First stop band for sound in a laminate of three layers

Longitudinal waves cross an infinite laminate of period 1, obeying −(p u′)′ = λ w u with λ = (2πν)². Its layers have thicknesses d = 0.5, 0.1 and 0.4, moduli p = 50, 50 and 4, and densities w = 3, 8 and 2. Bound the frequencies ν₁ and ν₂ at the edges of the first gap.

Bounds are rounded outwards (lower ones down, upper ones up). Percentages come from the printed numbers, and those after “at least” are rounded down.

The edges are the two lowest antiperiodic eigenvalues λⱼ = 1/xⱼ, and by Hadamard's theorem the period's transfer matrix has (2 + tr T)/4 = Π(1 − λxⱼ). A layer with r = d/p, m = wd and φ² = λrm multiplies (u, pu′) by [[cos φ, r sin φ/φ], [−λm sin φ/φ, cos φ]]. The running product T is a power series with exact rational coefficients, shown here cut short and rounded:

through layer | r | m | T₁₁ | T₁₂ | T₂₁ | T₂₂
1 | 0.01 | 1.5 | 1 − 0.0075λ + 9.3750×10⁻⁶λ² | 0.01 − 0.000025λ | −1.5λ + 0.00375λ² | 1 − 0.0075λ + 9.3750×10⁻⁶λ²
2 | 0.002 | 0.8 | 1 − 0.0113λ + 2.3782×10⁻⁵λ² | 0.012 − 4.8533×10⁻⁵λ | −2.3λ + 0.011163λ² | 1 − 0.0163λ + 3.7615×10⁻⁵λ²
3 | 0.1 | 0.8 | 1 − 0.2813λ + 0.0049254λ² | 0.112 − 0.0034919λ | −3.1λ + 0.12287λ² | 1 − 0.0659λ + 0.0011231λ²

The full, unrounded product has
(2 + tr T)/4 ≈ 1 − 0.0868 λ + 0.00151214 λ² − 1.02580×10⁻⁵ λ³ + 3.69863×10⁻⁸ λ⁴ − 8.25066×10⁻¹¹ λ⁵ + …

The xⱼ are the Green's operator's eigenvalues, all positive, and Newton's identities give its traces sₙ = Σ xⱼⁿ:
s₁ = Σr Σm/4 = 0.112×3.1/4 = 0.0868
s₂ ≈ 0.0868 s₁ − 0.00151214 × 2 ≈ 0.00450996
s₃ ≈ 0.0868 s₂ − 0.00151214 s₁ + 1.02580×10⁻⁵ × 3 ≈ 0.000290985
s₄ ≈ 0.0868 s₃ − 0.00151214 s₂ + 1.02580×10⁻⁵ s₁ − 3.69863×10⁻⁸ × 4 ≈ 1.91803×10⁻⁵
s₅ ≈ 0.0868 s₄ − 0.00151214 s₃ + 1.02580×10⁻⁵ s₂ − 3.69863×10⁻⁸ s₁ + 8.25066×10⁻¹¹ × 5 ≈ 1.26831×10⁻⁶

Since x₁ ≤ s₁, ν₁ ≥ 0.540 (Lyapunov, Krein). The ratio sₙ/sₙ₋₁ bounds x₁ from below, being a weighted mean of the xⱼ. Likewise the roots of (s₃ − xs₂)(s₅ − xs₄) = (s₄ − xs₃)² are Ritz values, and bound x₁ and x₂ from below. From these s₂ to s₅, x² − 0.075868x + 0.00064219 ≈ 0, so x₁ ≥ 0.066161 and x₂ ≥ 0.00970. Each leaves less of s₅ for the other: x₁⁵ + x₂⁵ ≤ s₅, with x₂ ≤ x₁, gives x₁ ≤ 0.066167 and x₂ ≤ 0.0145. The exact traces confirm all four. Without rounding, in terms of ν = 1/(2π√x), and ending at other traces, against a true gap of about 0.9079 (uncertified, from the roots of 2 + tr T):

last trace | ν₁ | ν₂ | share of the gap proved
1 | ≥ 0.540 | ≥ 0.763 | none
2 | [0.614, 0.699] | ≥ 0.771 | 7.93%
3 | [0.6182, 0.6266] | ≥ 0.947 | 35.3%
4 | [0.61868, 0.61929] | [1.13, 2.13] | 56.3%
5 | [0.618729, 0.618753] | [1.34, 1.62] | 79.4%
6 | [0.6187325, 0.6187334] | [1.459, 1.546] | 92.6%
7 | [0.6187326, 0.6187327] | [1.507, 1.531] | 97.8%
8 | [0.6187326, 0.6187327] | [1.5217, 1.5277] | 99.5%
9 | [0.6187326, 0.6187327] | [1.5253, 1.5269] | 99.9%

Nine traces take 19 ms and forbid 0.6187327 < ν < 1.5253, a band 85% as wide as its central frequency. By their upper bounds, the two edges supply at least 76% and 12% of s₁, and 99% and 0.44% of s₃. The travel time is Σ√(rm) ≈ 0.122 + 0.0400 + 0.283, so Bragg's condition gives ν ≈ 1.12, inside the gap.